Twelve s and d bosons between the U(5), O(6) and SU(3) limits: the lowest L = 0 level

In the interacting boson model of a nucleus, twelve bosons occupy one s and five d states. With n_d the number of d bosons, d̃_m = (−1)^m d_(−m) and T_k = [d† × d̃] coupled to rank k,
H = 95 n_d − Q·Q + n_d², Q = d†s + s†d̃ − 0.8 (√7/2) T₂,
in units of the quadrupole strength. Bound E, the lowest energy with angular momentum L = 0.

After allowing for any numerical error, bounds are rounded outwards (lower ones down, upper ones up), and gaps come from the printed numbers. In the pair matrices, diagonal elements are rounded down, and the others away from zero.

Q = 0.2 Q′ + 0.8 Q″ mixes generators of O(6) and SU(3), so Q·Q = 0.2 Q′·Q′ + 0.8 Q″·Q″ − 0.28 T₂·T₂. In the labels σ of O(6) and τ of O(5), Q′·Q′ = σ(σ + 4) − τ(τ + 3), while Q″·Q″ = C/2 − 3L(L + 1)/8 with the SU(3) Casimir C = λ² + μ² + λμ + 3λ + 3μ, and T₂·T₂ = [4n_d(n_d + 5) − 4τ(τ + 3) + L(L + 1)]/14. So at L = 0, H = f − 0.2 σ(σ + 4) − 0.4 C, with f = 95.4 n_d + 1.08 n_d² + 0.12 τ(τ + 3), and E is at least the sum of the parts' minima. This L allows τ = 0, 3, 6, 9, 12 with n_d = τ, τ + 2, …, and f is least at n_d = 0, τ = 0. With σ ≤ 12 and C ≤ 24·27 (at λ = 24, μ = 0), E ≥ 0 − 38.4 − 259.2 ≥ −297.60. The first two parts both conserve τ, and together are tridiagonal in n_d, since σ(σ + 4) = 12·16 − P†P with P = d̃·d̃ − s². At τ = 0 the diagonal is (−12, 176.72, 377.28, 589.68, 813.92, 1050, 1297.92) and the off-diagonal −0.2·(√1320, √2520, √3024, √2640, √1560, √360), with no eigenvalue below −12.28. Next, τ = 3 has none below 273.77, τ = 6 none below 585.17 and τ = 9 none below 921.79, nor does the remaining τ. So E ≥ −12.28 − 259.2 ≥ −271.48.

H is also a sum over 66 pairs, once one-body terms are shared among 11 partners. On the pair states (s², d²) of spin 0, (sd, d²) of spin 2 and d² of spin 4, the pair Hamiltonian, rounded so that its lowest eigenvalues can only fall, is [−0.9091, −4.4722; −4.4722, 16.829], [6.08, 2.9934; 2.9934, 19.549] and 18.429, with lowest eigenvalues ≥ −1.9729, 5.4447 and 18.429. So E ≥ 66·(−1.9729) ≥ −130.22. Fixing ⟨L·L⟩ = 0 gives −91.44. That optimum is no state, since its unrounded moments give ⟨|d†s − s†d̃|²⟩ ≈ −2.5 and ⟨T₃·T₃⟩ ≈ −1.5.

Squares of one-body operators can't be negative, so they can be subtracted from H first, as can any multiple of L·L, which vanishes in this sector. The best choice, rounded, is O₁†·O₁ + 2.005 L·L, with O₁ = −0.33 d†s + 2.3 s†d̃ + 0.46 (√7/2) T₂. The pair matrices become [−1.0081, −1.0778; −1.0778, 36.932], [−0.9767, 1.298; 1.298, 28.5213] and −1.039, with lowest eigenvalues ≥ −1.0387, −1.0338 and −1.039. So E ≥ 66·(−1.039) ≥ −68.58. Unrounded, the bound is −68.55. Reoptimized, it falls to −78.97 without the squares of rank 2, while any other one kind can be left out to these digits.

The lowest L = 0 states of the three symmetry limits, and diagonalization (358 states), give upper bounds. The relaxations' moments are uncertified.
source | bound on E | ⟨n_d⟩ | ⟨n_d²⟩ | ⟨Q·Q⟩
U(5) vibrator | ≤ −59.99 | 0 | 0 | 60.00
O(6) γ-soft rotor | ≤ 302.04 | 5.08 | 29.19 | 209.46
SU(3) rotor | ≤ 504.04 | 7.65 | 61.46 | 284.38
diagonalization | ≤ −68.47 | 0.11 | 0.23 | 79.14
with squares (30 ms) | ≥ −68.55 | 0.11 | 0.23 | 79.48
pairs and L·L (20 ms) | ≥ −91.44 | 0.29 | 3.51 | 122.69
So −68.55 ≤ E ≤ −68.47, with the lower bound from the unrounded squares, which aren't printed. Relative to the quadrupole energy 79.14, the gaps are 290% for the separate Casimirs, 257% for the tridiagonal bound, 29% for pairs with ⟨L·L⟩ fixed and 0.10% with squares.

Two lower bounds and the upper bound, for even L up to 8:
L | tridiagonal | with squares | E ≤
0 | −271.48 | −68.55 | −68.47
2 | −177.04 | −56.42 | 5.81
4 | −77.21 | −27.92 | 85.50
6 | 28.01 | 16.94 | 171.09
8 | 138.60 | 78.31 | 262.78
E(2) − E(0) lies between 12.05 and 74.36, and the ratio [E(4) − E(0)]/[E(2) − E(0)] between 0.54 and 12.78.